Matching powers in a factorization for a cosine potential between two walls

(a) A particle on 0 < θ < π, with ψ = 0 at both ends, has H = −d²/dθ² + V with V = −29/8 + cos θ − (33/8) cos 2θ + (1/2) cos 3θ − (1/2) cos 4θ (ħ²/2m = 1). E₀ is its lowest energy. Choose the factorization so as to cancel as much of V as possible. Does it give E₀ exactly?
(b) As in (a), with V = −8 + 6 cos θ − (17/2) cos 2θ + 3 cos 3θ − (1/2) cos 4θ.

Bounds are rounded outwards (lower ones down, upper ones up). Percentages come from the rounded numbers as printed.

(a) Writing ψ = f(θ) sin θ turns H into −∇² + V on f, where ∇²f = f″ + 2f′ cot θ, with weight sin²θ, and V gains the constant 1. With c = cos θ ∈ [−1, 1] and the constant 1 included, V = −4c⁴ + 2c³ − 17c²/4 − c/2 + 1.

For real W(θ), integrating ‖f′ + Wf‖² by parts gives H = A†A + U, with A = d/dθ + W and U = V + div W − W², where div W = W′ + 2W cot θ. As A†A ≥ 0, E₀ ≥ inf U, and a number lies under U if the difference can be written with no negative term. Take W = (ac + b) sin θ, and cancel the coefficients in U of
  c⁴: a² − 4 = 0, take a = 2
  c³: 2ab + 2 = 4b + 2 = 0, so b = −1/2

With W = (2c − 1/2) sin θ,
  div W = 8c² − 3c/2 − 2 and W² = −4c⁴ + 2c³ + 15c²/4 − 2c + 1/4
  U = −5/4
is constant. A annihilates χ = exp(−∫W), and χ is smooth and bounded. So E₀ = −5/4 exactly.

For comparison: take f = 1 − c + 2c², so that f′ = (1 − 4c) sin θ. Averaging over the normalized measure, ⟨cⁿ⁺²⟩/⟨cⁿ⟩ = (n + 1)/(n + 4) and odd moments vanish, so ⟨c²⟩ = 1/4, ⟨c⁴⟩ = 1/8, ⟨c⁶⟩ = 5/64 and ⟨c⁸⟩ = 7/128. Then
  norm = ⟨4c⁴ − 4c³ + 5c² − 2c + 1⟩ = 1/2 + 5/4 + 1 = 11/4
  kinetic = ⟨−16c⁴ + 8c³ + 15c² − 8c + 1⟩ = −2 + 15/4 + 1 = 11/4
  potential = ⟨−16c⁸ + 24c⁷ − 45c⁶ + 33c⁵ − 93c⁴/4 + 4c³ + 7c²/4 − 5c/2 + 1⟩ = −7/8 − 225/64 − 93/32 + 7/16 + 1 = −375/64
and E₀ ≤ (11/4 − 375/64)/(11/4) = −199/176 < −1.13. That is too high by 1.4% of the zero-point energy (8.50).

(b) With c = cos θ ∈ [−1, 1] and the constant 1 included, V = −4c⁴ + 12c³ − 13c² − 3c + 1.

Take W = (ac + b) sin θ, and cancel the coefficients in U of
  c⁴: a² − 4 = 0, take a = 2
  c³: 2ab + 12 = 4b + 12 = 0, so b = −3

With W = (2c − 3) sin θ,
  div W = 8c² − 9c − 2 and W² = −4c⁴ + 12c³ − 5c² − 12c + 9
  U = −10
is constant. A annihilates χ = exp(−∫W), and χ is smooth and bounded. So E₀ = −10 exactly.

For comparison: take f = 1 − 11c + 18c², so that f′ = (11 − 36c) sin θ. Averaging over the normalized measure, ⟨cⁿ⁺²⟩/⟨cⁿ⟩ = (n + 1)/(n + 4) and odd moments vanish, so ⟨c²⟩ = 1/4, ⟨c⁴⟩ = 1/8, ⟨c⁶⟩ = 5/64 and ⟨c⁸⟩ = 7/128. Then
  norm = ⟨324c⁴ − 396c³ + 157c² − 22c + 1⟩ = 81/2 + 157/4 + 1 = 323/4
  kinetic = ⟨−1296c⁴ + 792c³ + 1175c² − 792c + 121⟩ = −162 + 1175/4 + 121 = 1011/4
  potential = ⟨−1296c⁸ + 5472c⁷ − 9592c⁶ + 6148c⁵ − 797c⁴ − 569c³ + 210c² − 25c + 1⟩ = −567/8 − 5995/8 − 797/8 + 105/2 + 1 = −6931/8
and E₀ ≤ (1011/4 − 6931/8)/(323/4) = −4909/646 < −7.59. That is too high by 15% of the zero-point energy (16.0).